Counting the levels of He⁺ beside an antiproton under −0.045 at R = 10

An electron in ℝ³ has H = −½Δ − 2/r_A + 1/r_B in atomic units, with A and B fixed 10 apart. How many states, not counting spin, lie below E = −0.045?

Intervals for energies are rounded outwards (lower ends down, upper ends up). The percentage comes from the printed numbers.

The united atom, of charge 1, has n < 10/3 there, or 1 + 4 + 9 = 14 states. Separate atoms, each shifted by the other charge over R, have 1 + 4 + 9 = 14 on A under −29/200. The classical phase space holds 24.8. None of this is a proof.

With ξ = (r_A+r_B)/10, η = (r_B−r_A)/10 and axial angular momentum ±m, 2r_Ar_B(H + 0.045) splits into
X = −∂(ξ²−1)∂ + m²/(ξ²−1) + 2.25(ξ²−1) − 10ξ and Y = −∂(1−η²)∂ + m²/(1−η²) + 2.25(1−η²) − 30η.
Its positive prefactor keeps the number of negative directions, so each pair of eigenvalues with αᵢ + βⱼ < 0 is one level under −0.045, whose united-atom name has l = j+m and n = i+l+1. On Laguerre and Legendre series X and Y are diagonal plus squares. Dropping all squares gives αᵢ ≥ 3(2i+m+1) − m²/4 − 160/9 and βⱼ ≥ l(l+1) − 30. Keeping the squares among the first N and L coefficients raises these floors, and setting the other coefficients to zero gives ceilings. That brackets the number of levels at each m:
N | L | m=0 | m=1 | m=2 | m=3 | m≥4 | states | time
0 | 0 | 0–38 | 0–28 | 0–17 | 0–11 | 0–7 | 0–164 | 2 ms
2 | 3 | 3–25 | 3–16 | 2–7 | 1–2 | 0 | 15–75 | 10 ms
3 | 5 | 6–16 | 5–7 | 2–3 | 1 | 0 | 22–38 | 10 ms
4 | 7 | 8–12 | 5–6 | 2 | 1 | 0 | 24–30 | 10 ms
5 | 9 | 8–10 | 5 | 2 | 1 | 0 | 24–26 | 20 ms
6 | 12 | 8–9 | 5 | 2 | 1 | 0 | 24–25 | 20 ms
8 | 16 | 8 | 5 | 2 | 1 | 0 | 24 | 20 ms

Here are the eigenvalues, each certified to a unit in its last place, and the last β with which each α has a negative sum. All of them grow with m, so the first empty m ends the list.
m = 0: α = −10.7, −5.6, 2.2, 12.2, 24.2, …; β = −22.3, −7.1, 6.4, 18.1, …. −10.7 pairs up to 6.4 (1sσ to 3dσ); −5.6 pairs up to −7.1 (2sσ, 3pσ); 2.2 pairs up to −7.1 (3sσ, 4pσ); 12.2 pairs up to −22.3 (4sσ).
m = 1: α = −9.7, −2.6, 6.5, 17.6, …; β = −14.1, 0.4, 13.2, …. −9.7 pairs up to 0.4 (2pπ, 3dπ); −2.6 pairs up to 0.4 (3pπ, 4dπ); 6.5 pairs up to −14.1 (4pπ).
m = 2: α = −8.3, 0.3, 10.6, …; β = −5.3, 8.6, …. −8.3 pairs up to −5.3 (3dδ); 0.3 pairs up to −5.3 (4dδ).
m = 3: α = −6.7, 3.1, …; β = 4.3, 18.0, …. −6.7 pairs up to 4.3 (4fφ).
m = 4: α = −4.9, …; β = 14.9, …. No sum is negative.
That makes exactly 8 + 2×(5 + 2 + 1) = 24 states.

Compared with the united atom, 4fφ, 4pσ, 4sσ, 4pπ, 4dδ and 4dπ have sunk below −0.045. The last level in is 4fφ, in [−0.0529, −0.0528], and the first out is 4fδ, in [−0.0438, −0.0437]. Phase space was 3.3% too high.

At R = 20, X's last terms become 9(ξ²−1) − 20ξ, and Y's 9(1−η²) − 60η.
m = 0: α = −16.9, −7.0, 6.8, 23.4, 42.3, 63.4, …; β = −48.1, −24.9, −3.5, 15.8, 33.0, …. −16.9 pairs up to 15.8 (1sσ to 4fσ); −7.0 pairs up to −3.5 (2sσ to 4dσ); 6.8 pairs up to −24.9 (3sσ, 4pσ); 23.4 pairs up to −24.9 (4sσ, 5pσ); 42.3 pairs up to −48.1 (5sσ).
m = 1: α = −13.2, −1.0, 14.3, 32.2, 52.2, …; β = −35.9, −13.5, 6.9, 25.3, …. −13.2 pairs up to 6.9 (2pπ to 4fπ); −1.0 pairs up to −13.5 (3pπ, 4dπ); 14.3 pairs up to −35.9 (4pπ); 32.2 pairs up to −35.9 (5pπ).
m = 2: α = −9.2, 4.9, 21.7, 40.7, …; β = −23.1, −1.6, 18.1, …. −9.2 pairs up to −1.6 (3dδ, 4fδ); 4.9 pairs up to −23.1 (4dδ); 21.7 pairs up to −23.1 (5dδ).
m = 3: α = −4.9, 10.8, …; β = −9.8, 11.1, …. −4.9 pairs up to −9.8 (4fφ).
m = 4: α = −0.5, …; β = 4.2, …. No sum is negative.
That makes exactly 12 + 2×(7 + 4 + 1) = 36 states. From R = 10, the list gains 4fδ, 4fπ, 4fσ, 4dσ, 5dδ, 5pπ, 5pσ and 5sσ.

At R = 40, X's last terms become 36(ξ²−1) − 40ξ, and Y's 36(1−η²) − 120η.
m = 0: α = −30.6, −9.0, 16.6, 45.5, 77.3, 111.7, …; β = −101.1, −64.1, −29.4, 2.8, 32.5, …. −30.6 pairs up to 2.8 (1sσ to 4fσ); −9.0 pairs up to 2.8 (2sσ to 5fσ); 16.6 pairs up to −29.4 (3sσ to 5dσ); 45.5 pairs up to −64.1 (4sσ, 5pσ); 77.3 pairs up to −101.1 (5sσ).
m = 1: α = −20.9, 2.8, 30.2, 60.6, 93.7, …; β = −81.9, −46.0, −12.5, 18.5, 46.8, …. −20.9 pairs up to 18.5 (2pπ to 5gπ); 2.8 pairs up to −12.5 (3pπ to 5fπ); 30.2 pairs up to −46.0 (4pπ, 5dπ); 60.6 pairs up to −81.9 (5pπ).
m = 2: α = −11.1, 14.7, 43.7, 75.6, …; β = −62.3, −27.5, 4.9, 34.6, …. −11.1 pairs up to 4.9 (3dδ to 5gδ); 14.7 pairs up to −27.5 (4dδ, 5fδ); 43.7 pairs up to −62.3 (5dδ).
m = 3: α = −1.1, 26.5, 57.1, …; β = −42.3, −8.6, 22.7, …. −1.1 pairs up to −8.6 (4fφ, 5gφ); 26.5 pairs up to −42.3 (5fφ).
m = 4: α = 9.0, 38.3, …; β = −21.9, 10.8, …. 9.0 pairs up to −21.9 (5gγ).
m = 5: α = 19.2, …; β = −0.9, …. No sum is negative.
That makes exactly 14 + 2×(10 + 6 + 3 + 1) = 54 states. From R = 10, the list gains 18 levels.